A one-dimensional cluster ABCD with contact forces

The real line holds one particle A of mass 2, one particle B of mass 1, one particle C of mass 3 and a fixed centre D. H = Σpᵢ²/2mᵢ + Σgᵢⱼδ(xᵢ − xⱼ) over six pairs (ħ = 1), where g(AB) = 2, g(AC) = −2, g(AD) = −2, g(BC) = −4, g(BD) = −2 and g(CD) = −1. Is ABCD stable, and where is the bottom E of its spectrum?

Decimal bounds, including those on the margin of stability, are rounded outwards (lower ones down, upper ones up). Percentages come from the printed bounds.

A pair of reduced mass μ has the cusp exp(−κ|x|), with κ = −μg: κ(AB) = −2 × 2/3 = −4/3, κ(AC) = 2 × 6/5 = 12/5, κ(AD) = 2 × 2 = 4, κ(BC) = 4 × 3/4 = 3, κ(BD) = 2 × 1 = 2 and κ(CD) = 1 × 3 = 3. So AC is bound at −½ × 12/5 × 2 = −12/5, AD is bound at −½ × 4 × 2 = −4, BC is bound at −½ × 3 × 4 = −6, BD is bound at −½ × 2 × 2 = −2 and CD is bound at −½ × 3 × 1 = −3/2.

Share each particle's kinetic energy equally among its attractive pairs (two for A, two for B, three for C), which then have reduced masses μ(AC) = 36/13, μ(AD) = 4, μ(BC) = 18/11, μ(BD) = 2 and μ(CD) = 9. Dropping the AB repulsion leaves E ≥ −Σμg²/2 = −10047/286 ≥ −35.1294.

Barta: E is at least the least Hψ/ψ of any positive ψ. The product ψ of the six cusps cancels every δ, and decays in each gap at the rate a = Σκ of the pairs spanning it. With vᵢ = −∂ᵢ ln ψ/mᵢ, the twelve orderings up to reflection have
ordering | a | v | Hψ/ψ = −Σ½mv² | probability
ABCD | 76/15, 57/5, 9 | −38/15, −19/3, 4/5, 0 | −823/30 | 0.0443
ABDC | 76/15, 57/5, 42/5 | −38/15, −19/3, 0, 14/5 | −1147/30 | 0.0475
ACBD | 76/15, 26/3, 9 | −38/15, −6/5, −1/3, 0 | −259/30 | 0.0583
ACDB | 76/15, 26/3, 11/3 | −38/15, −6/5, 0, 11/3 | −153/10 | 0.1430
ADBC | 76/15, 91/15, 42/5 | −38/15, 0, −7/3, 14/5 | −209/10 | 0.0892
ADCB | 76/15, 91/15, 11/3 | −38/15, 0, 4/5, 11/3 | −141/10 | 0.2043
BACD | 11/3, 57/5, 9 | −11/3, −58/15, 4/5, 0 | −679/30 | 0.0612
BADC | 11/3, 57/5, 42/5 | −11/3, −58/15, 0, 14/5 | −1003/30 | 0.0656
BCAD | 11/3, 91/15, 9 | −11/3, −4/5, −22/15, 0 | −59/6 | 0.1150
BDAC | 11/3, 26/3, 42/5 | −11/3, 0, 2/15, 14/5 | −37/2 | 0.0863
CABD | 42/5, 26/3, 9 | −14/5, −2/15, −1/3, 0 | −71/6 | 0.0351
CBAD | 42/5, 91/15, 9 | −14/5, 7/3, −22/15, 0 | −499/30 | 0.0502
The least value, in ABDC, proves E ≥ −1147/30 ≥ −38.2334. The probabilities go as 1/Πa, and averaging with their unrounded values gives E ≤ −18.0222.

The v need not be a gradient. Squaring ∂ᵢ + mᵢvᵢ proves E ≥ −max Σ½mv² whenever the separation speeds of two neighbours, before and after their exchange, add up to at least −2g: −4 for AB, 4 for AC, 4 for AD, 8 for BC, 4 for BD and 2 for CD. The centre D keeps v = 0. The optimum rounds to this, with v reversed and negated in mirror images.
ordering | v | Σ½mv²
ABCD | −1.87, −5.63, −0.11, 0 | 19.3635
ABDC | −1.44, −4.88, 0, 1.89 | 19.33895
ACBD | −3.22, −2.45, 0.03, 0 | 19.3726
ACDB | −3.03, −1.16, 0, 4.03 | 19.31975
ADBC | −2.17, 0, −0.88, 3.08 | 19.3257
ADCB | −2.52, 0, 0.84, 4.88 | 19.316
BACD | −3.42, −3.66, 0.04, 0 | 19.2462
BADC | −2.57, −3.13, 0, 2.04 | 19.34175
BCAD | −4.98, −1.78, −1.48, 0 | 19.3432
BDAC | −3.19, 0, 0.87, 3 | 19.34495
CABD | −3.55, −0.32, −0.81, 0 | 19.3342
CBAD | −3.12, 1.68, −1.83, 0 | 19.3617
In ADCB, for instance, AD has 2.52 + 1.48 = 4 with DACB, DC has 0.84 + 1.16 = 2 with ACDB and CB has 4.04 + 3.96 = 8 with ADBC. Hence E ≥ −19.3726.

For an upper bound, let the rate in a gap depend freely on the two groups that it separates: a = 5 for A–BCD, 4 for B–ACD, 8.3 for C–ABD, 10.3 for D–ABC, 10.4 for AB–CD, 9.8 for AC–BD and 7.2 for AD–BC.
ordering | probability | v | Σ½mv² | contacts Σga
ABCD | 0.0518 | −2.5, −5.4, 1/30, 0 | 20.83 | 10 − 41.6 − 10.3 = −41.9
ABDC | 0.0643 | −2.5, −5.4, 0, 83/30 | 32.31 | 10 − 20.8 − 8.3 = −19.1
ACBD | 0.0550 | −2.5, −1.6, −0.5, 0 | 10.22 | −10 − 39.2 − 20.6 = −69.8
ACDB | 0.1415 | −2.5, −1.6, 0, 4 | 18.09 | −10 − 9.8 − 8 = −27.8
ADBC | 0.0928 | −2.5, 0, −1.1, 83/30 | 18.34 | −10 − 14.4 − 33.2 = −57.6
ADCB | 0.1926 | −2.5, 0, 16/15, 4 | 15.96 | −10 − 7.2 − 16 = −33.2
BACD | 0.0647 | −4, −3.2, 1/30, 0 | 18.24 | 8 − 20.8 − 10.3 = −23.1
BADC | 0.0803 | −4, −3.2, 0, 83/30 | 29.72 | 8 − 20.8 − 8.3 = −21.1
BCAD | 0.0935 | −4, −16/15, −1.55, 0 | 12.11 | −16 − 14.4 − 20.6 = −51
BDAC | 0.0853 | −4, 0, 0.75, 83/30 | 20.04 | −8 − 19.6 − 16.6 = −44.2
CABD | 0.0331 | −83/30, −0.75, −0.5, 0 | 12.17 | −16.6 + 19.6 − 20.6 = −17.6
CBAD | 0.0451 | −83/30, 1.1, −1.55, 0 | 14.49 | −33.2 + 14.4 − 20.6 = −39.4
The unrounded entries give E ≤ −18.4775, and sums of 3, 8 and 24 such functions give −18.5501, −18.6961 and −18.8071 (0.86 s).

Against E ≤ −18.8071, relative gaps are 87% for shared kinetic energy, 103% for Barta and 2.8% for the unrounded v, whose bound is −19.3298 (20 ms). Dropping the AB repulsion lowers that to −23.393. Uncertified, the optimum's multipliers (and the trial state) give probability 0.176 (0.184) to ADCB, 0.137 (0.139) to ACDB and 0.093 (0.097) to ADBC, the trial state's three likeliest orderings, while ⟨δ⟩ is 1.56 (1.74) for AB, 3.55 (3.43) for AC, 4.56 (4.55) for AD, 3.49 (3.40) for BC, 3.24 (3.16) for BD and 5.11 (5.13) for CD.

The same bound on the fragments gives thresholds of at least −13.2252 for A + BCD, at least −10.9274 for B + ACD, −10 for AD + BC, at least −6.9291 for D + ABC, −22/5 for AC + BD, at least −4.3701 for C + ABD and −3/2 for AB + CD. So ABCD is stable, by at least 5.5819, or about 30% of |E|.